Magnetization curves of an Ising model on the double hcp lattice, with J₁, J₁′, J₁″ and J₄

The infinite double hcp lattice has sites (0,0,0), (0,0,2) of type A and (0,1,−1), (1,0,1) of type B, repeated with periods (1,1,0), (−1,2,0) and (0,0,4), with metric R² = x² + xy + y² + 2z². Each site has a spin σ = ±1, and H = Σ J σᵢσⱼ, counting each pair once, with couplings labelled by symmetry class.

class | R² | example | pairs per site
1 | 3 | (0,0,0) to (1,0,1), A–B | 3
1′ | 3 | (0,0,0) to (1,1,0), A–A | 3/2
1″ | 3 | (1,0,1) to (0,2,1), B–B | 3/2
4 | 9 | (0,0,0) to (2,1,1), A–B | 6

Bound the least energy per site E₀ at each magnetization M from 0 to 1, for (J₁, J₁′, J₁″, J₄) = (4, 3, 2, 1), (10, 3, 9, 4) and (5, 1, 2, 1).

With spatial averages M = ⟨σ⟩ and C = ⟨σᵢσⱼ⟩, the energy per site is E = 3J₁C₁ + (3/2)J₁′C₁′ + (3/2)J₁″C₁″ + 6J₄C₄. An inequality that holds in every state of a small cluster can be averaged over all the cluster's symmetry images. That makes it a linear constraint on these moments in any configuration, periodic or not. Below, a, b, c, … are the values on a cluster's sites, in order, and brackets give the classes of their pairs. Coexisting domains of two structures attain the chord between their points (M, E). Kanamori's method proves a chord to be E₀ by writing E minus the chord as a sum of nonnegative terms. Overall M = (M_A + M_B)/2.

For (4, 3, 2, 1), E = 12C₁ + (9/2)C₁′ + 3C₁″ + 6C₄. A search of periodic cells suggests these structures, with moments (M_A, M_B, C₁, C₁′, C₁″, C₄):
I: σ = −1 on type A and σ = +1 on type B; (−1, 1, −1, 1, 1, −1); M = 0, E = −21/2
II: σ = −1 only where 2x + 3z ≡ 0, 2 mod 6 (12-site cell); (−1/3, 1, −1/3, −1/3, 1, −1/3); M = 1/3, E = −9/2
III: σ = −1 only at (0,0,0), (0,2,1), (0,0,2), (2,0,3), with periods (2,2,0), (−2,4,0), (0,0,4) (16-site cell); (1/2, 1/2, 0, 0, 0, 0); M = 1/2, E = 0
IV: σ = −1 only where 4x + 3z ≡ 0, 10 mod 12 (12-site cell); (1/3, 1, 1/3, −1/3, 1, 1/3); M = 2/3, E = 15/2
V: σ = +1 everywhere; (1, 1, 1, 1, 1, 1); M = 1, E = 51/2

On the pair a (0,0,0), b (2,1,1) [types AB; in class 4], L₁ = ⟨(1−a)(1−b)⟩ = 1 − M_A − M_B + C₄ ≥ 0.
On the equilateral triangle a (0,0,0), b (1,1,0), c (1,0,1) [types AAB; ac, bc in class 1; ab in 1′], ⟨(a+b+c)²⟩ = 3 + 4C₁ + 2C₁′ ≥ 1, as the sum is odd, so L₂ = 1 + 2C₁ + C₁′ ≥ 0.
On the rhombus a (0,0,0), b (1,1,0), c (0,−1,1), d (1,0,1) [types AABB; ac, ad, bd in 1; ab in 1′; cd in 1″; bc in 4], ⟨(a+b+c+d−1)²⟩ = 5 − 4M_A − 4M_B + 6C₁ + 2C₁′ + 2C₁″ + 2C₄ ≥ 1, so L₃ = 2 − 2M_A − 2M_B + 3C₁ + C₁′ + C₁″ + C₄ ≥ 0.
Chord I–II is exact, as E − (18M − 21/2) = 3L₁ + (3/2)L₂ + 3L₃ ≥ 0.
On (0,0,0), (1,0,1) [types AB; in class 1], L₄ = ⟨(1−a)(1−b)⟩ = 1 − M_A − M_B + C₁ ≥ 0.
On (1,0,1), (0,2,1) [types BB; in class 1″], L₅ = ⟨(1−a)(1−b)⟩ = 1 − 2M_B + C₁″ ≥ 0.
On the tetrahedron a (0,0,0), b (1,1,0), c (−1,2,0), d (0,−1,1) [types AAAB; ad in 1; ab, ac, bc in 1′; bd, cd in 4], ⟨(a+b+c+d−1)²⟩ = 5 − 6M_A − 2M_B + 2C₁ + 6C₁′ + 4C₄ ≥ 1, so L₆ = 2 − 3M_A − M_B + C₁ + 3C₁′ + 2C₄ ≥ 0.
Chord II–III is exact, as E − (27M − 27/2) = (9/4)L₁ + (9/4)L₃ + (9/2)L₄ + (3/4)L₅ + (3/4)L₆ ≥ 0.
On (0,0,0), (1,1,0) [types AA; in class 1′], L₇ = ⟨(1−a)(1−b)⟩ = 1 − 2M_A + C₁′ ≥ 0.
Chord III–IV is exact, as E − (45M − 45/2) = (9/2)L₁ + (45/4)L₄ + 3L₅ + (3/4)L₆ + (9/4)L₇ ≥ 0.
Chord IV–V is exact, as E − (54M − 57/2) = 6L₁ + 12L₄ + 3L₅ + (9/2)L₇ + 3(1 − M_B) ≥ 0.

So in a field, with energy E − hM, M = 0 for 0 < h < 18, M = 1/3 for 18 < h < 27, M = 1/2 for 27 < h < 45, M = 2/3 for 45 < h < 54 and M = 1 for h > 54. A linear program at fixed M also bounds E₀, starting from the range that the one-site moments leave each term alone (Fréchet's inequalities). The table gives its bound at the M of I, II, III and IV as larger clusters are admitted, and the worst gap there, relative to the 21/2 by which I beats a random arrangement with the same M, which has E = 0.

M | 0 | 1/3 | 1/2 | 2/3 | gap
each term alone (Fréchet) | −51/2 | −19/2 | −3/2 | 15/2 | 143%
plus L on ≤ 3 sites | −33/2 | −17/2 | −3/2 | 15/2 | 57%
plus L on ≤ 4 sites | −21/2 | −9/2 | 0 | 15/2 | 0

For (10, 3, 9, 4), E = 30C₁ + (9/2)C₁′ + (27/2)C₁″ + 24C₄. The candidates are:
I: M = 0, E = −36
VI: σ = −1 only where 2x + 2y + 3z ≡ 1, 3 mod 6 (12-site cell); (1, −1/3, −1/3, 1, −1/3, −1/3); M = 1/3, E = −18
VII: σ = −1 only where 2x + 2y + 3z ≡ 1 mod 6 (12-site cell); (1, 1/3, 1/3, 1, −1/3, 1/3); M = 2/3, E = 18
V: M = 1, E = 72

On (−2,1,0), (1,0,1), (0,2,1) [types ABB; bc in 1″; ab, ac in 4], (a+b+c)² ≥ 1 gives L₈ = 1 + C₁″ + 2C₄ ≥ 0.
Chord I–VI is exact, as E − (54M − 36) = 7L₁ + 10L₃ + (7/2)L₈ + (11/2)(1 − C₁′) ≥ 0.
On the regular tetrahedron a (0,0,0), b (0,−1,1), c (1,0,1), d (−1,1,1) [types ABBB; ab, ac, ad in 1; bc, bd, cd in 1″], ⟨(a+b+c+d−1)²⟩ = 5 − 2M_A − 6M_B + 6C₁ + 6C₁″ ≥ 1, so L₉ = 2 − M_A − 3M_B + 3C₁ + 3C₁″ ≥ 0.
Chord VI–VII is exact, as E − (108M − 54) = 24L₁ + (33/2)L₄ + (9/2)L₇ + (9/2)L₉ ≥ 0.
Chord VII–V is exact, as E − (162M − 90) = 24L₁ + 30L₄ + (27/2)L₅ + (9/2)L₇ + 18(1 − M_A) ≥ 0.
So M = 0 for 0 < h < 54, M = 1/3 for 54 < h < 108, M = 2/3 for 108 < h < 162 and M = 1 for h > 162. At M = 0 the linear program's bound, with Fréchet's inequalities always kept, drops from −36 to −75/2 without L₃ and −122/3 without L₈. No other single L matters there.

For (5, 1, 2, 1), E = 15C₁ + (3/2)C₁′ + 3C₁″ + 6C₄. The candidates are:
I: M = 0, E = −33/2
VI: M = 1/3, E = −13/2
III: M = 1/2, E = 0
VII: M = 2/3, E = 15/2
V: M = 1, E = 51/2

Chord I–VI is exact, as E − (30M − 33/2) = 3L₁ + 3L₃ + 6L₄ + (3/2)(1 − C₁′) ≥ 0.
Chord VI–III is exact, as E − (39M − 39/2) = (21/4)L₁ + (3/4)L₃ + (21/2)L₄ + (3/4)L₇ + (3/4)L₉ ≥ 0.
Chord III–VII is exact, as E − (45M − 45/2) = 6L₁ + (51/4)L₄ + (3/4)L₅ + (3/2)L₇ + (3/4)L₉ ≥ 0.
Chord VII–V is exact, as E − (54M − 57/2) = 6L₁ + 15L₄ + 3L₅ + (3/2)L₇ + 3(1 − M_A) ≥ 0.
So M = 0 for 0 < h < 30, M = 1/3 for 30 < h < 39, M = 1/2 for 39 < h < 45, M = 2/3 for 45 < h < 54 and M = 1 for h > 54.

The searches whose results were kept took 0.02 s, with candidate clusters and inequalities already listed.